Effective mass along ∇x from the ground state's density, in a face-centred cubic lattice with space group F4̄3m

In the infinite continuum, H = −∇² + (∇²√ρ)/√ρ has ground state √ρ, where

ρ = 1 + 0.7 C₁ − 0.5 C₂ + 0.5 C₃
C₁ = cos x cos y cos z
C₂ = sin x sin y sin z
C₃ = sin 2x sin 2y sin 2z

For small k along ∇x the lowest band is φ|k|². Bound φ = m/m*, which is also a mean-field condensate's superfluid fraction at this density.

Bounds are rounded outwards (lower ones down, upper ones up). Percentages come from the printed numbers.

For periodic u, the state √ρ exp(iκ(x + u)) has energy κ²J, where J = ⟨ρ|∇(x + u)|²⟩ is a mean over the cell. The best u is exact to order κ², so φ = min J. Subdividing the cell proves 0.07 ≤ ρ ≤ 1.72, so φ ≥ 0.07. By Cauchy–Schwarz, any conserved current also gives a lower bound. A uniform one gives φ ≥ 1/⟨1/ρ⟩ ≥ 0.79, and straight streamlines (Leggett) the mean of each line's harmonic mean, φ ≥ 0.81. At fixed x, ρ averages to 1, so no u(x) improves on φ ≤ 1.

Any u has a residual r = ∇·ρ∇(x + u), and correcting it would lower J by exactly ⟨r (−∇·ρ∇)⁻¹ r⟩. Replacing ρ there by its extremes puts the minimum between J − R/0.07 and J − R/1.72, where R = ⟨r (−∇²)⁻¹ r⟩. These 20 waves are needed, with −∇²f = tf:

wave | t | mean square
f₁ = cos x sin y sin z | 3 | 1/8
f₂ = sin x cos y cos z | 3 | 1/8
f₃ = cos 2x sin 2y sin 2z | 12 | 1/8
f₄ = sin 2x | 4 | 1/2
f₅ = sin 2x cos 2y + sin 2x cos 2z | 8 | 1/2
f₆ = sin 2y sin 2z | 8 | 1/4
f₇ = cos 3x sin y sin z | 11 | 1/8
f₈ = sin 3x cos y cos z | 11 | 1/8
f₉ = cos x sin 3y sin z + cos x sin y sin 3z | 11 | 1/4
f₁₀ = sin x cos 3y cos z + sin x cos y cos 3z | 11 | 1/4
f₁₁ = sin 2x cos 2y cos 2z | 12 | 1/8
f₁₂ = sin 4x | 16 | 1/2
f₁₃ = cos 3x sin 3y sin z + cos 3x sin y sin 3z | 19 | 1/4
f₁₄ = sin 3x cos 3y cos z + sin 3x cos y cos 3z | 19 | 1/4
f₁₅ = cos x sin 3y sin 3z | 19 | 1/8
f₁₆ = sin x cos 3y cos 3z | 19 | 1/8
f₁₇ = cos 3x sin 3y sin 3z | 27 | 1/8
f₁₈ = sin 3x cos 3y cos 3z | 27 | 1/8
f₁₉ = sin 4x cos 4y + sin 4x cos 4z | 32 | 1/2
f₂₀ = sin 4x cos 4y cos 4z | 48 | 1/8

∇x·∇C₁ = −f₂, ∇x·∇C₂ = f₁ and ∇x·∇C₃ = 2 f₃. So u = 0 has r = −0.5 f₁ − 0.7 f₂ + f₃ and R = 0.5²×(1/8)/3 + 0.7²×(1/8)/3 + 1²×(1/8)/12 ≈ 0.04125, giving 0.410 ≤ φ ≤ 0.977, which gains nothing from below. Next vary u in f₁, f₂ and f₃.

−∇·(C₁∇f₁) = (3/4) f₃ + (1/2) f₆
−∇·(C₂∇f₁) = (1/4) f₄ − (1/2) f₅ + (3/4) f₁₁
−∇·(C₃∇f₁) = −(3/8) f₂ + (1/8) f₈ − (1/8) f₁₀ − (5/8) f₁₄ + (5/8) f₁₆ + (9/8) f₁₈
−∇·(C₁∇f₂) = (1/4) f₄ + (1/2) f₅ + (3/4) f₁₁
−∇·(C₂∇f₂) = −(3/4) f₃ + (1/2) f₆
−∇·(C₃∇f₂) = −(3/8) f₁ − (1/8) f₇ + (1/8) f₉ − (5/8) f₁₃ + (5/8) f₁₅ − (9/8) f₁₇
−∇·(C₁∇f₃) = (3/4) f₁ + (5/4) f₇ + (5/4) f₉ + (7/4) f₁₃ + (7/4) f₁₅ + (9/4) f₁₇
−∇·(C₂∇f₃) = −(3/4) f₂ + (5/4) f₈ + (5/4) f₁₀ − (7/4) f₁₄ − (7/4) f₁₆ + (9/4) f₁₈
−∇·(C₃∇f₃) = f₁₂ − 2 f₁₉ + 3 f₂₀

With coefficients c₁, c₂ and c₃, J = 1 + 0.125 c₁ + 0.175 c₂ − 0.25 c₃ + 0.375 c₁² − 0.046875 c₁c₂ + 0.13125 c₁c₃ + 0.375 c₂² + 0.09375 c₂c₃ + 1.5 c₃². Near its minimum, u = −0.2 f₁ − 0.26 f₂ + 0.1 f₃ has J ≈ 0.9524 and
r = −0.00125 f₁ + 0.005 f₂ + 0.0025 f₃ + 0.0205 f₄ + 0.141 f₅ + 0.005 f₆ − 0.10375 f₇ + 0.075 f₈ − 0.07125 f₉ + 0.05 f₁₀ + 0.0615 f₁₁ − 0.05 f₁₂ − 0.20375 f₁₃ − 0.15 f₁₄ − 0.04125 f₁₅ − 0.025 f₁₆ − 0.30375 f₁₇ + 0.225 f₁₈ + 0.1 f₁₉ − 0.15 f₂₀.
Then R ≈ 0.00351 (its largest parts being 35% from f₅, 16% from f₁₃ and 12% from f₁₇), so 0.902 ≤ φ ≤ 0.951. The best u has the symmetry of ∇x·∇ρ, and all such waves up to a cutoff give:

symmetrized waves in u | J ≤ | φ ≥ | φ ≤ | width/(1 − φ) | time
11 with t ≤ 12 | 0.951 | 0.917 | 0.950 | 63% | 1 ms
29 with t ≤ 27 | 0.9486 | 0.9381 | 0.9481 | 19% | 1 ms
66 with t ≤ 52 | 0.9476 | 0.9457 | 0.9475 | 3.4% | 2 ms
157 with t ≤ 99 | 0.94737 | 0.94706 | 0.94736 | 0.57% | 16 ms
346 with t ≤ 171 | 0.947330 | 0.947285 | 0.947328 | 0.082% | 42 ms
544 with t ≤ 236 | 0.947324 | 0.947311 | 0.947324 | 0.025% | 77 ms

So 1.055605 ≤ m*/m ≤ 1.055620. Second order in ρ − 1 gives 1 − 0.04125, which is provably too high, by about 22% of 1 − φ.

Changing the modulation gives:

ρ | second order | certified φ
1 + 0.35 C₁ − 0.25 C₂ + 0.25 C₃ | 0.9897 | [0.9887, 0.9888]
1 − 0.35 C₁ + 0.25 C₂ − 0.25 C₃ | 0.9897 | [0.9901, 0.9902]
1 − 0.5 C₂ + 0.5 C₃ | 0.9792 | [0.9779, 0.9780]
1 + 0.7 C₁ + 0.5 C₃ | 0.9692 | [0.9663, 0.9664]
1 + 0.7 C₁ − 0.5 C₂ | 0.9692 | [0.9676, 0.9677]